The monomer–dimer gas on a three-dimensional net with coordination 2, 3, 4 and 5

The infinite net has sites A to E in each cell (r₁,r₂,r₃). The bonds are A–B, A–C, A–E, A–E(0,0,−1), B–D, C–D, C–E, D–E(0,−1,0), D–E(1,−1,0) and their translates, where a bare letter means cell 0. Dimers cover bonds, no two sharing a site, with activity z = 1. Bound the pressure p = lim (ln Z)/N per site.

Bounds are rounded outwards (lower ones down, upper ones up). Gaps and percentages come from the printed numbers.

By Heilmann–Lieb the matching polynomial's roots are real, with squares x ≤ 4(5 − 1) = 16. So p is the mean of g(x) = ½ ln(1 + x), whose derivatives alternate in sign. By Godsil, ⟨xᵏ⟩ counts closed walks of length 2k on the tree of self-avoiding paths.

From A, the paths of 1, 2, … steps number 4, 11, 30, 75, 210, and the closed walks of 2, 4, … steps 4, 4² + 1 + 2 + 2×4 = 27, 4³ + 2×4×11 + 1² + 2² + 2×4² + 30 = 219, then 1937 and 18001.
From B, the paths of 1, 2, … steps number 2, 6, 20, 54, 132, and the closed walks of 2, 4, … steps 2, 2² + 2×3 = 10, 2³ + 2×2×6 + 2×3² + 20 = 70, then 576 and 5156.
From C, the paths of 1, 2, … steps number 3, 10, 28, 72, 185, and the closed walks of 2, 4, … steps 3, 3² + 2×3 + 4 = 19, 3³ + 2×3×10 + 2×3² + 4² + 28 = 149, then 1293 and 11889.
From D, the paths of 1, 2, … steps number 4, 11, 32, 77, 210, and the closed walks of 2, 4, … steps 4, 4² + 1 + 2 + 2×4 = 27, 4³ + 2×4×11 + 1² + 2² + 2×4² + 32 = 221, then 1977 and 18569.
From E, the paths of 1, 2, … steps number 5, 14, 32, 92, 231, and the closed walks of 2, 4, … steps 5, 5² + 4×3 + 2 = 39, 5³ + 2×5×14 + 4×3² + 2² + 32 = 337, then 3075 and 29083.
With one ring of 3 bonds per cell, the mean first departs from that on the tree of all non-reversing paths at k = 3: 1002/5 − 6×1/5 = 996/5.

For k = 0, 1, …, the moments mₖ = ⟨xᵏ⟩ begin 1, 18/5, 122/5, 996/5, 8858/5, 82698/5, 796784/5, 1570112. The means of (16 − x)xᵏ begin 62/5, 166/5, 956/5, 7078/5, 11806, 526384/5.

A Gauss, Radau or Lobatto rule replaces the spectrum by a few weighted nodes with the same moments up to order K, fixing none, one or both ends of x's range as nodes. The others are the roots of a polynomial that is orthogonal under the weight which vanishes at those ends. The rule integrates a Hermite interpolant of g, whose remainder has one sign, so rules with a node at 0 give lower bounds and the others upper bounds.
K = 1: Lobatto gives (31/40) g(0) + (9/40) g(16), so p ≥ 0.318.
   Gauss gives g(18/5), so p ≤ 0.764.
K = 2: Radau gives (143/305) g(0) + (162/305) g(61/9), so p ≥ 0.544.
   Radau gives 0.9308 g(83/31) + (143/2065) g(16) ≈ 0.6060 + 0.0981, so p ≤ 0.705.
K = 3: Lobatto gives 0.4147 g(0) + 0.5629 g(478/83) + 0.02238 g(16) ≈ 0 + 0.5378 + 0.0317, so p ≥ 0.569.
   Gauss, from the roots of 143x² − 1392x + 1522, gives 0.6754 g(1.255) + 0.3246 g(8.479) ≈ 0.275 + 0.365, so p ≤ 0.640.
K = 4: Radau, from the roots of 761x² − 9483x + 22165, gives 0.2975 g(0) + 0.4760 g(3.117) + 0.2265 g(9.344) ≈ 0 + 0.3368 + 0.2646, so p ≥ 0.601.
   Radau, from the roots of 2643x² − 23345x + 21751, gives 0.62985 g(1.059) + 0.36338 g(7.774) + 0.0067670 g(16) ≈ 0.227 + 0.395 + 0.010, so p ≤ 0.632.
K = 5: Lobatto, from the roots of 21751x² − 252701x + 527883, gives 0.2741 g(0) + 0.46553 g(2.731) + 0.25834 g(8.887) + 0.0020481 g(16) ≈ 0 + 0.306 + 0.296 + 0.003, so p ≥ 0.605.
   Gauss, from the roots of 10991x³ − 168565x² + 627763x − 336368, gives 0.4961 g(0.6418) + 0.3357 g(4.838) + 0.1682 g(9.857) ≈ 0.123 + 0.296 + 0.201, so p ≤ 0.620.
K = 6: Radau, from the roots of 84092x³ − 1538755x² + 7906681x − 9827891, gives 0.219613 g(0) + 0.403443 g(1.8289) + 0.249651 g(6.2578) + 0.127293 g(10.212) ≈ 0 + 0.2098 + 0.2474 + 0.1538, so p ≥ 0.6110.
   Radau, from the roots of 964528x³ − 13927595x² + 47449529x − 22399519, gives 0.46545 g(0.5608) + 0.33941 g(4.342) + 0.19450 g(9.537) + 0.00064120 g(16) ≈ 0.1036 + 0.2844 + 0.2290 + 0.0009, so p ≤ 0.6179.

Gaps are relative to the last row's midpoint, p ≈ 0.614, and some odd K are skipped.
K | p ≥ | p ≤ | gap/p
6 | 0.6110 | 0.6179 | 1.1%
7 | 0.6118 | 0.6152 | 0.55%
8 | 0.6130 | 0.6148 | 0.29%
10 | 0.61358 | 0.61402 | 0.072%
12 | 0.61370 | 0.61382 | 0.020%
14 | 0.613735 | 0.613766 | 0.0050%
15 | 0.613738 | 0.613755 | 0.0028%
These rules and 15 exact moments took 1 s. The Mayer series begins 9/5 − 61/10 + 166/5 − 4429/20 ≈ −192.6, with growing terms. At K = 8, knowing only x ≤ 32 gives p ≤ 0.6150, and having no ceiling p ≤ 0.6152, which multiply the gap by 1.1 and 1.2.

The covered share of the sites is ρ = ⟨zx/(1 + zx)⟩. Its derivatives in x alternate too, and the rules without the top node are Padé approximants. These are the first few.
ρ ≤ 18z/(5 + 18z) ≤ 0.7827
ρ ≥ 162z/(45 + 305z) ≥ 0.4628
ρ ≤ (2574z + 7610z²)/(715 + 6960z + 7610z²) ≤ 0.6663
ρ ≥ (13698z + 77852z²)/(3805 + 47415z + 110825z²) ≥ 0.5649
ρ ≤ (197838z + 1693268z² + 1681840z³)/(54955 + 842825z + 3138815z² + 1681840z³) ≤ 0.6249
K = 15 gives 0.60344 ≤ ρ ≤ 0.60360. The Bethe approximation, which ignores rings, gives p ≈ 0.61445, and that lies 0.11% of p above the upper bound.